A ground-state bootstrap for a spin-½ chain of period two with XXZ, ZZX, ZX and X terms

Each cell n ∈ ℤ has two spins ½, with Pauli matrices (Xₙ, Yₙ, Zₙ) and (X′ₙ, Y′ₙ, Z′ₙ), and

H = Σₙ [−X′ₙXₙ₊₁Z′ₙ₊₁ − 0.5 ZₙZ′ₙXₙ₊₁ + 0.5 Z′ₙXₙ₊₁ − X′ₙ].

Without a trial state, bound ⟨X′ₙ⟩ and the energy per cell, e, in every translation-invariant ground state.

Bounds are rounded outwards (lower ones down, upper ones up). Widths and percentages come from the printed bounds.

A ground state is stationary and no local operator A can lower its energy, so ⟨[H, A]⟩ = 0 and ⟨A†[H, A]⟩ ≥ 0. For example,

[H, Xₙ] = 2i(−0.5YₙZ′ₙXₙ₊₁),
[H, Zₙ] = 2i(−0.5Z′ₙ₋₁Yₙ + 0.5Zₙ₋₁Z′ₙ₋₁Yₙ + X′ₙ₋₁YₙZ′ₙ),
[H, X′ₙ] = 2i(0.5Y′ₙXₙ₊₁ − X′ₙ₋₁XₙY′ₙ − 0.5ZₙY′ₙXₙ₊₁),
[H, Z′ₙ] = 2i(Y′ₙ + Y′ₙXₙ₊₁Z′ₙ₊₁).

A semidefinite program over locally translation-invariant density matrices on five spins (ordered 1, 1′, 2, …) gives only ⟨X′ₙ⟩ ≥ −1. Each line adds one equation, or the real part of one inequality, rescaled and with its strings translated to the origin. It was picked for its gain and brevity, from up to 12 violated ones tried at that step. Its value at the previous optimum and the program's new bound follow.
- A = Y′₁Z₂ + iZ′₁Z₂: ⟨4X′₁ − Z′₁X₂ + Z₁Z′₁X₂ + 2X′₁X₂Z′₂⟩ ≥ 4 (was −4.00), and now ⟨X′ₙ⟩ ≥ 0.409.
- A = Y′₁X₂: ⟨X′₁ − Z₁X′₁ + 2Z′₁X₂ + 2Z′₁Z′₂ − 2X′₁X₂X′₂X₃ + Y′₁Y₂Z′₂X₃⟩ = 0 (was −0.90), and now ⟨X′ₙ⟩ ≥ 0.418.
- A = Y₂ − Y′₁Z₂ − 2iZ′₁Z₂: ⟨4Z₁ + 11X′₁ − Z₁X′₁ − 7Z′₁X₂ + 2Z′₁Z′₂ + 6Z₁Z′₁X₂ + 4X′₁X₂Z′₂ + 2X′₁X₂X′₂X₃ + Y′₁Y₂Z′₂X₃⟩ ≥ 12 (was 11.32), and now ⟨X′ₙ⟩ ≥ 0.429.
- A = X₁Y′₁Z₂: ⟨2X₁Z′₁Z₂ − Y₁X′₁Y₂ − 2X′₁X′₂Z₃⟩ = 0 (was −0.58), and now ⟨X′ₙ⟩ ≥ 0.431.

Starting afresh from ⟨X′ₙ⟩ ≤ 1:
- A = X₁Y′₁: ⟨2X₁Z′₁ − 2X′₁X′₂ + X₁X′₁X₂ + 2X₁Z′₁X₂Z′₂⟩ = 0 (was −2.00), and now ⟨X′ₙ⟩ ≤ 0.956.
- A = 2Z₁ + Y₁Y′₁: ⟨2X′₁ − 4X₁Z′₁ − 6Z′₁X₂ − 4X′₁X′₂ − 2X₁X′₁X₂ + 5Z₁Z′₁X₂ + 10X′₁X₂Z′₂ − 4X₁Z′₁X₂Z′₂⟩ ≥ 0 (was −4.89), and now ⟨X′ₙ⟩ ≤ 0.894.
- A = Z₁Y′₁X₂: ⟨X′₁ − Z₁X′₁ − 2Z₁Z′₁X₂ − 2Z₁Z′₁Z′₂ − Z′₁Y₂Y′₂X₃ − Z₁Y′₁Y₂Z′₂X₃ + Z₁Z′₁Y₂Y′₂X₃⟩ = 0 (was 1.15), and now ⟨X′ₙ⟩ ≤ 0.878.
- A = X₁Y₂X′₂: ⟨X₁Z′₁Z₂X′₂ + X₁Y₂Y′₂X₃⟩ = 0 (was 0.57), and now ⟨X′ₙ⟩ ≤ 0.874.

Starting afresh from e ≤ 1.745:
- A = Z₁Y′₁ + iZ₁Z′₁: ⟨4X′₁ − 4X₁Z′₁ − 3Z′₁X₂ + 3Z₁Z′₁X₂ + 6X′₁X₂Z′₂ + 2Z′₁X₂X′₂ − 2Z₁Z′₁X₂X′₂⟩ ≥ 4 (was −13.12), and now e ≤ 0.186.
- A = Z′₁ + 2iY′₁Z₂ − 2Z′₁Z₂: ⟨4Z₁ + 9X′₁ − 4X′₁Z₂ − 2Z′₁X₂ + 2Z₁Z′₁X₂ + 5X′₁X₂Z′₂⟩ ≥ 8 (was −5.93), and now e ≤ −0.751.
- A = Z₁ + 2Z₁X′₁: ⟨9Z′₁X₂ − 9Z₁Z′₁X₂ − 2X′₁X₂Z′₂ + 4Z′₁X₂X′₂ − 4Z₁Z′₁X₂X′₂⟩ ≤ 0 (was 8.64), and now e ≤ −0.811.

The state may be averaged over complex conjugation and over the Pauli strings that commute with H, which settles many equations. With the remaining ones that fit the window (for single strings A within it), and the inequalities of all A on k adjacent spins, the bounds are as follows. Widths are those of e, relative to the estimate |e| ≈ 1.68603 from the trial state below.

spins | k | equations | ⟨X′ₙ⟩ | e | width / |e| | time
4 | 1 | 2 | −0.522 to 0.938 | −1.770 to 0.065 | 109% | 0.1 s
5 | 2 | 20 | 0.518 to 0.857 | −1.7384 to −1.215 | 31% | 0.5 s
6 | 3 | 64 | 0.666 to 0.765 | −1.688 to −1.464 | 13% | 11 s

A matrix-product state of bond dimension 32 has ⟨X′ₙ⟩ = 0.7402 and proves e ≤ −1.68603. On five spins:

conditions | ⟨X′ₙ⟩
equations only | −0.906 to 0.906
equations, k = 1 | −0.485 to 0.900
equations, k = 2 | 0.518 to 0.857
e ≤ −1.68603 only | 0.527 to 0.826
equations, k = 2, e ≤ −1.68603 | 0.585 to 0.755

On five spins positivity alone gives e ≥ −1.7445, and commutators raise that to −1.7384, closing about 10% of its gap to −1.68603. Without a trial state, the best bounds are 0.666 ≤ ⟨X′ₙ⟩ ≤ 0.765 and −1.688 ≤ e ≤ −1.464. They come from the first table's row for six spins. The programs' certificates are not printed.